A one-particle bond with moving nuclei: masses 2000, 1000 and 1 and charges 1, 1 and −1

In the 3D continuum (ħ = 1), three particles with masses 2000, 1000 and 1 and charges 1, 1 and −1 have
H = p₁²/4000 + p₂²/2000 + p₃²/2 + 1/r₁₂ − 1/r₁₃ − 1/r₂₃.
E is the bottom of the spectrum at zero total momentum.

Final and intermediate bounds are rounded outwards (lower ones down, upper ones up) unless uncertified, with their coefficients and those of P rounded in the safe direction. Gaps come from the printed bounds.

1. Trial states. Any state's mean energy bounds E from above. With R = r₁₂, take ψ² = Rⁿ exp(−r₁₃ − r₂₃ − (b − 1)R). Integrating out particle 3 leaves R the weight (3 + 3R + R²)Rⁿ⁺²e^(−bR), and a factor 1/r₁₃ replaces the bracket by 3 + 3R. Below, the integrals are in units of n!/bⁿ⁺¹. By parts, ψ = e^(−F) has ⟨pᵢ²⟩ = ⟨∇ᵢ²F⟩/2. With ⟨1/r₂₃⟩ = ⟨1/r₁₃⟩, that gives ⟨p₃²⟩ = ⟨1/r₁₃⟩ and ⟨p₁²⟩ = ⟨p₂²⟩ = ⟨2/r₁₃ + 2(b − 1)/R − n/R²⟩/4. The kinetic energy is T = 0.500375⟨1/r₁₃⟩ + (2(b − 1)⟨1/R⟩ − n⟨1/R²⟩)/(16000/3), and the net attraction is V = 2⟨1/r₁₃⟩ − ⟨1/R⟩. The best dilation gives −V²/(4T). A scan up to n = 24 suggests the last of these:
n = 0, b = 1.1: the norm is 6/1.1² + 18/1.1³ + 24/1.1⁴ ≈ 34.87467, and ⟨1/r₁₃⟩ ≈ (6/1.1² + 18/1.1³)/34.87467 ≈ 0.529965 and ⟨1/R⟩ ≈ (3/1.1 + 6/1.1² + 6/1.1³)/34.87467 ≈ 0.349647.
So T ≤ 0.26520, V ≥ 0.71028 and E ≤ −0.71028²/(4·0.26520) ≤ −0.4755.
n = 8, b = 4.3: the norm is 270/4.3² + 2970/4.3³ + 11880/4.3⁴ ≈ 86.70671, and ⟨1/r₁₃⟩ ≈ (270/4.3² + 2970/4.3³)/86.70671 ≈ 0.599235, ⟨1/R⟩ ≈ (27/4.3 + 270/4.3² + 990/4.3³)/86.70671 ≈ 0.384437 and ⟨1/R²⟩ ≈ (3 + 27/4.3 + 90/4.3²)/86.70671 ≈ 0.163154.
So T ≤ 0.30008, V ≥ 0.81403 and E ≤ −0.81403²/(4·0.30008) ≤ −0.5520.
n = 24, b = 10.7: the norm is 1950/10.7² + 52650/10.7³ + 491400/10.7⁴ ≈ 97.49881, and ⟨1/r₁₃⟩ ≈ (1950/10.7² + 52650/10.7³)/97.49881 ≈ 0.615496, ⟨1/R⟩ ≈ (75/10.7 + 1950/10.7² + 17550/10.7³)/97.49881 ≈ 0.393517 and ⟨1/R²⟩ ≈ (3 + 75/10.7 + 650/10.7²)/97.49881 ≈ 0.160891.
So T ≤ 0.30869, V ≥ 0.83747 and E ≤ −0.83747²/(4·0.30869) ≤ −0.5680.

2. Fixed nuclei, from below. Dropping p₁² and p₂² can only lower E (Brattsev and Epstein). With r₁ and r₂ for r₁₃ and r₂₃, E is at least the least value of ε + 1/R, where ε is the lowest level of h = −∇²/2 − 1/r₁ − 1/r₂ with centres R apart. Put ξ = (r₁ + r₂)/R, η = (r₂ − r₁)/R, x = η² and ψ = (ξ + c)^σ·e^(−pξ)P(x), with σ = 2R/(2p) − 1. Then hψ/ψ + 2p²/R² = (GP/P − f)/(2r₁r₂), where y = 1/(ξ + c),
f = σ[2pc + σ + 1 − 2(p(c² − 1) + cσ)y + (σ − 1)(c² − 1)y²] and GP = (1 − x)(p²P − 2P′ − 4xP″) + 4xP′.
By Barta's inequality, P > 0 and GP ≥ P·max f prove that h is at least −2p²/R². P comes from the power series, and a polynomial is nonnegative on [0, 1] if its coefficients' running sums are.
R = 1.4, p = 1.14: σ = 2.8/2.28 − 1 ≈ 0.22807, and c = 0.9 gives f ≤ 0.749 + 0.006y + 0.034y² ≤ 0.762 for 0 < y ≤ 1/1.9. P = 1 + 0.26x has GP − 0.762P = 0.0176 + 0.400176x − 0.337896x² ≥ 0. So R²ε ≥ −2.5992.
R = 3.2, p = 2.14: σ = 6.4/4.28 − 1 ≈ 0.49533, and c = 0.9 gives f ≤ 2.649 − 0.038y + 0.048y² ≤ 2.649 for 0 < y ≤ 1/1.9. P = 1 + 0.965x + 0.256x² has GP − 2.649P = 0.0006 + 0.001429x + 1.1949196x² − 1.1723776x³ ≥ 0. So R²ε ≥ −9.1592.
R = 9.4, p = 5.2: σ = 18.8/10.4 − 1 ≈ 0.80769, and c = 0.926 gives f ≤ 9.239 − 0.010y + 0.023y² ≤ 9.241 for 0 < y ≤ 1/1.926. P = 1 + 8.89x + 15.3x² + 11.2x³ + 4.62x⁴ + 1.24x⁵ has GP − 9.241P = 0.019 + 0.93311x + 1.9391x² − 2.6832x³ + 0.42338x⁴ + 33.54596x⁵ − 33.5296x⁶ ≥ 0. So R²ε ≥ −54.08.

3. Between those distances. R²ε is concave, since in units of R the operator R²h is linear in R. So it lies above its chords, and for U = ε + 1/R:
R ≤ 0.73: the united atom gives R²ε ≥ −2R², and U ≥ −0.631.
0.73 to 1.4: R²ε ≥ 0.605 − 2.289R, so U ≥ 0.605/R² − 1.289/R ≥ −0.687, with the minimum at R ≈ 0.939.
1.4 to 3.2: R²ε ≥ 2.503 − 3.645R, so U ≥ 2.503/R² − 2.645/R ≥ −0.699, with the minimum at R ≈ 1.89.
3.2 to 9.4: R²ε ≥ 14.028 − 7.246R, so U ≥ 14.028/R² − 6.246/R ≥ −0.696, with the minimum at R ≈ 4.49.
R ≥ 9.4: ε rises with R (Lieb and Simon), so U ≥ −54.08/9.4² ≥ −0.613.
So E ≥ −0.699.

Result: −0.699 ≤ E ≤ −0.5680. The gap is 23.1% of the trial state's total binding, 0.5680. The continuum starts with the atom of particles 1 and 3, at −(2000/2001)·1²/2 = −1000/2001. So the system is bound by at least 0.0682, which the state with n = 0 fails to prove. The exact fixed-nucleus curve, which guided each R and p, would give −0.603 as the lower bound (uncertified).

Second case. Three particles with masses 2000, 1000 and 1 and charges 1.1, 1.1 and −1 have
H = p₁²/4000 + p₂²/2000 + p₃²/2 + 1.21/r₁₂ − 1.1/r₁₃ − 1.1/r₂₃.

1. Trial states. The kinetic energy is T = 0.500375⟨1/r₁₃⟩ + (2(b − 1)⟨1/R⟩ − n⟨1/R²⟩)/(16000/3), and the net attraction is V = 2.2⟨1/r₁₃⟩ − 1.21⟨1/R⟩. The best dilation gives −V²/(4T). A scan up to n = 24 suggests the last of these:
n = 0, b = 1.04: the norm is 6/1.04² + 18/1.04³ + 24/1.04⁴ ≈ 42.0646, and ⟨1/r₁₃⟩ ≈ (6/1.04² + 18/1.04³)/42.0646 ≈ 0.51229 and ⟨1/R⟩ ≈ (3/1.04 + 6/1.04² + 6/1.04³)/42.0646 ≈ 0.32726.
So T ≤ 0.25635, V ≥ 0.73105 and E ≤ −0.73105²/(4·0.25635) ≤ −0.5211.
n = 8, b = 4: the norm is 270/4² + 2970/4³ + 11880/4⁴ = 109.6875, and ⟨1/r₁₃⟩ ≈ (270/4² + 2970/4³)/109.6875 ≈ 0.576923, ⟨1/R⟩ ≈ (27/4 + 270/4² + 990/4³)/109.6875 ≈ 0.356410 and ⟨1/R²⟩ ≈ (3 + 27/4 + 90/4²)/109.6875 ≈ 0.140171.
So T ≤ 0.28887, V ≥ 0.83797 and E ≤ −0.83797²/(4·0.28887) ≤ −0.6077.
n = 24, b = 10: the norm is 1950/10² + 52650/10³ + 491400/10⁴ = 121.29, and ⟨1/r₁₃⟩ ≈ (1950/10² + 52650/10³)/121.29 ≈ 0.594855, ⟨1/R⟩ ≈ (75/10 + 1950/10² + 17550/10³)/121.29 ≈ 0.367302 and ⟨1/R²⟩ ≈ (3 + 75/10 + 650/10²)/121.29 ≈ 0.140160.
So T ≤ 0.29826, V ≥ 0.86424 and E ≤ −0.86424²/(4·0.29826) ≤ −0.6260.

2. Fixed nuclei, from below. With r₁ and r₂ for r₁₃ and r₂₃, in units of length 10/11, E is at least 1.21 times the least value of ε + 1.1/R, where ε is the lowest level of h = −∇²/2 − 1/r₁ − 1/r₂ with centres R apart.
R = 1.3, p = 1.07: σ = 2.6/2.14 − 1 ≈ 0.21495, and c = 0.9 gives f ≤ 0.676 + 0.005y + 0.033y² ≤ 0.688 for 0 < y ≤ 1/1.9. P = 1 + 0.22x has GP − 0.688P = 0.0169 + 0.275618x − 0.251878x² ≥ 0. So R²ε ≥ −2.2898.
R = 4, p = 2.53: σ = 8/5.06 − 1 ≈ 0.58103, and c = 0.896 gives f ≤ 3.553 − 0.025y + 0.049y² ≤ 3.554 for 0 < y ≤ 1/1.896. P = 1 + 1.42x + 0.51x² + 0.08x³ has GP − 3.554P = 0.0069 + 0.041698x + 0.162641x² + 0.323293x³ − 0.512072x⁴ ≥ 0. So R²ε ≥ −12.8018.
R = 9.8, p = 5.41: σ = 19.6/10.82 − 1 ≈ 0.81146, and c = 0.928 gives f ≤ 9.618 − 0.003y + 0.022y² ≤ 9.623 for 0 < y ≤ 1/1.928. P = 1 + 9.82x + 18.5x² + 14.8x³ + 6.66x⁴ + 1.97x⁵ has GP − 9.623P = 0.0051 + 0.566782x + 2.021608x² − 2.07237x³ − 0.111514x⁴ + 60.475301x⁵ − 57.658157x⁶ ≥ 0. So R²ε ≥ −58.5362.

3. Between those distances. R²ε is concave, since in units of R the operator R²h is linear in R. So it lies above its chords, and for U = ε + 1.1/R:
R ≤ 0.77: the united atom gives R²ε ≥ −2R², and U ≥ −0.572.
0.77 to 1.3: R²ε ≥ 0.418 − 2.084R, so U ≥ 0.418/R² − 0.984/R ≥ −0.580, with the minimum at R ≈ 0.850.
1.3 to 4: R²ε ≥ 2.772 − 3.894R, so U ≥ 2.772/R² − 2.794/R ≥ −0.705, with the minimum at R ≈ 1.98.
4 to 9.8: R²ε ≥ 18.742 − 7.886R, so U ≥ 18.742/R² − 6.786/R ≥ −0.615, with the minimum at R ≈ 5.52.
R ≥ 9.8: ε rises with R (Lieb and Simon), so U ≥ −58.5362/9.8² ≥ −0.610.
So E ≥ −1.21·0.705 ≥ −0.8531.

Result: −0.8531 ≤ E ≤ −0.6260. The gap is 36.3% of the trial state's total binding, 0.6260. The continuum starts with the atom of particles 1 and 3, at −(2000/2001)·1.1²/2 = −1210/2001. So the system is bound by at least 0.0213, which the state with n = 0 fails to prove. The exact fixed-nucleus curve would give −0.672 as the lower bound (uncertified).